Weighted clusters for the spin-1/2 Heisenberg model on the hyperhoneycomb lattice, J = (1, 0.3)

Spins 1/2 sit on the infinite hyperhoneycomb lattice (the three-coordinated net (10,3)-b). Its 3D cell has four sites (A1 to A4), and A2(0,1,0) is A2 shifted by (0,1,0) cells. Each cell's six bonds form two symmetry classes:
class 1, J₁ = 1: A1–A4, A2–A3 (making dimers)
class 2, J₂ = 0.3: A1–A2, A1–A2(0,1,0), A3–A4(0,0,−1), A3–A4(1,0,−1) (making chains)
H = Σ J Sᵢ·Sⱼ counts each bond once, with ħ = 1. Bound the ground-state energy per site, e.

Bounds are rounded outwards (lower ones down, upper ones up). Gaps and percentages come from the printed numbers.

Let c₁, c₂ be the means of ⟨S·S⟩ over each class. Then e = 0.5 c₁ + 0.3 c₂. Adding angular momenta shows c₁ ≥ −3/4 on a bond and c₁ + c₂ ≥ −1 on a two-arm star (A1, A2, A4). Multiplying by 0.2 and 0.3 and summing gives e ≥ −0.4500.

Any state bounds e from above. These repeat a unit along the given cell vectors, perhaps with commuting or disjoint gates on top, so that interval arithmetic can evaluate them on the infinite lattice.
optimized unit | repeated by | e ≤
four unentangled spins | (1,0,0) (0,1,0) (0,0,1) | −0.2 + 10⁻⁶
four spins with 6 commuting gates exp(−iθSᶻSᶻ), one a bond, in local axes | (1,0,0) (0,1,0) (0,0,1) | −0.375 + 10⁻⁶
one 16-site cluster | (2,1,−2) (1,1,0) (1,−1,0) | −0.3795
one 12-site cluster joined by three 4-site gates | (1,2,−1) (1,0,0) (0,1,1) | −0.3831

For Anderson's cluster bound, spread one cell's total couplings, 2 for c₁ and 1.2 for c₂, over the matching terms in a cluster, to make an operator W. Averaged over its symmetry copies, ⟨W⟩ = 4e in the ground state, so e ≥ λ/4 for its lowest eigenvalue λ. The weights can be tuned, and other terms added with weights that cancel over equivalent places, since neither changes that average. These are six of 43 clusters tried with tuned weights, each the best trade-off of bound and simplicity in its size range, except IV, picked as a weaker contrast:
I, a class-2 bond with three of its four neighbours: A1, A2, A3, A4, A1(0,−1,0)
II, A1 with its three neighbours and four further sites: A1, A4, A2, A2(0,1,0), A3, A3(0,1,0), A3(0,0,1), A3(−1,0,1)
III, a class-1 bond with its four neighbours and four further sites: A1, A4, A2, A2(0,1,0), A3(0,0,1), A3(−1,0,1), A3, A2(0,0,1), A3(0,1,0), A2(−1,0,1)
IV, a class-1 bond with its four neighbours and four further sites: A1, A4, A2, A2(0,1,0), A3(0,0,1), A3(−1,0,1), A1(0,1,0), A1(0,−1,0), A4(1,0,0), A4(−1,0,0)
V, A1 with its three neighbours and eight further sites: A1, A4, A2, A2(0,1,0), A3, A3(0,1,0), A3(0,0,1), A3(−1,0,1), A1(0,1,0), A1(0,−1,0), A2(0,0,1), A2(−1,0,1)
VI, A1 with its three neighbours and twelve further sites: A1, A4, A2, A2(0,1,0), A3, A3(0,1,0), A3(0,0,1), A3(−1,0,1), A1(0,1,0), A1(0,−1,0), A4(0,1,0), A4(0,−1,0), A4(1,0,0), A4(−1,0,0), A2(0,0,1), A2(−1,0,1)

The table has certified lower bounds on e, with the number of free weights in brackets. The gap is from a row's best bound to the best trial state's energy, relative to that energy's magnitude, 0.3831.
cluster | sites | bonds by class | equal weights | tuned weights | added pair terms | added four-site terms | gap | seconds
I | 5 | 2+2 | −0.4061 | −0.3971 (2) | −0.3971 (4) | −0.3971 (5) | 3.7% | <0.1
II | 8 | 3+4 | −0.4025 | −0.3887 (2) | −0.3874 (5) | −0.3874 (11) | 1.1% | 0.3
III | 10 | 5+4 | −0.4007 | −0.3874 (1) | −0.3874 (2) | none free | 1.1% | 0.2
IV | 10 | 1+8 | −0.4896 | −0.3996 (1) | −0.3945 (2) | none free | 3.0% | 0.4
V | 12 | 5+6 | −0.3975 | −0.3868 (4) | −0.3863 (15) | −0.3863 (126) | 0.84% | 8
VI | 16 | 7+8 | −0.3970 | −0.3865 (6) | −0.3860 (31) | not run | 0.76% | 27
On VI, tuned weights close 76% of the gap from −0.3970 and added pair terms 3.6%. The 8 sites of II beat the 10 of IV by 0.0071.

Number the sites of III from 1 to 10. Each row's terms share its weight evenly.
for | terms | equal weight | mean in a ground state of that W | tuned weight
c₁ | 1–2 | 0.4 | −0.610 | 1.7
c₁ | 3–7, 4–9, 5–8, 6–10 | 1.6 | −0.709 | 0.3
c₂ | 1–3, 1–4, 2–5, 2–6 | 1.2 | −0.188 | 1.2
Equal weights let c₁ be −0.709 on 3–7 but −0.610 on the equivalent 1–2. Tuning gives these two terms the weights 0.075 and 1.7, and both means become −0.714 in a mixture of the tuned W's lowest states. For total Sᶻ = 0, 1, 2, 3, 4, W's lowest levels are −1.5495, −1.5009, −1.4357, −1.3437, −1.2245, and no other sector goes below the least of them. With these rounded weights, interval Cholesky factorization proves W ≥ −1.5496, so e ≥ −0.3874.

The best lower bound is the table's entry for VI with added pair terms, whose certificate isn't printed. So −0.3860 ≤ e ≤ −0.3831, which is 0.1831 to 0.1860 below the unentangled state's −0.2. Quantum Monte Carlo on 1024 sites at temperature 1/40 gives an uncertified −0.3841 ± 0.0001, 66% of the way from the lower bound to the upper.
uncertified mean | optimum of cluster VI | best trial state | difference × coefficient in e
c₁ | −0.7216 | −0.7330 | −0.0057
c₂ | −0.0838 | −0.0556 | 0.0085
The last column adds up to 0.0028, which differs from cluster VI's gap of 0.0029 owing to rounding.

Retuning cluster V, without added terms, at other values of J₂ gives these bounds, beside its uncertified means:
J₂ | e ≥ | c₁ | c₂
−0.3 | −0.3844 | −0.73 | 0.06
−0.1 | −0.3760 | −0.75 | 0.02
0.1 | −0.3761 | −0.75 | −0.02
0.5 | −0.4171 | −0.62 | −0.22
0.7 | −0.4720 | −0.49 | −0.32
1.1 | −0.6203 | −0.35 | −0.40
Used as a trial state at another J₂, the original ground state has energy e + (c₂)(J₂ − 0.3), which can't be below that row's bound. Since e ≤ −0.3831, J₂ = 0.5 gives c₂ ≥ (−0.4171 + 0.3831)/0.2 ≥ −0.170 and J₂ = 0.1 gives c₂ ≤ (−0.3761 + 0.3831)/(−0.2) ≤ −0.035.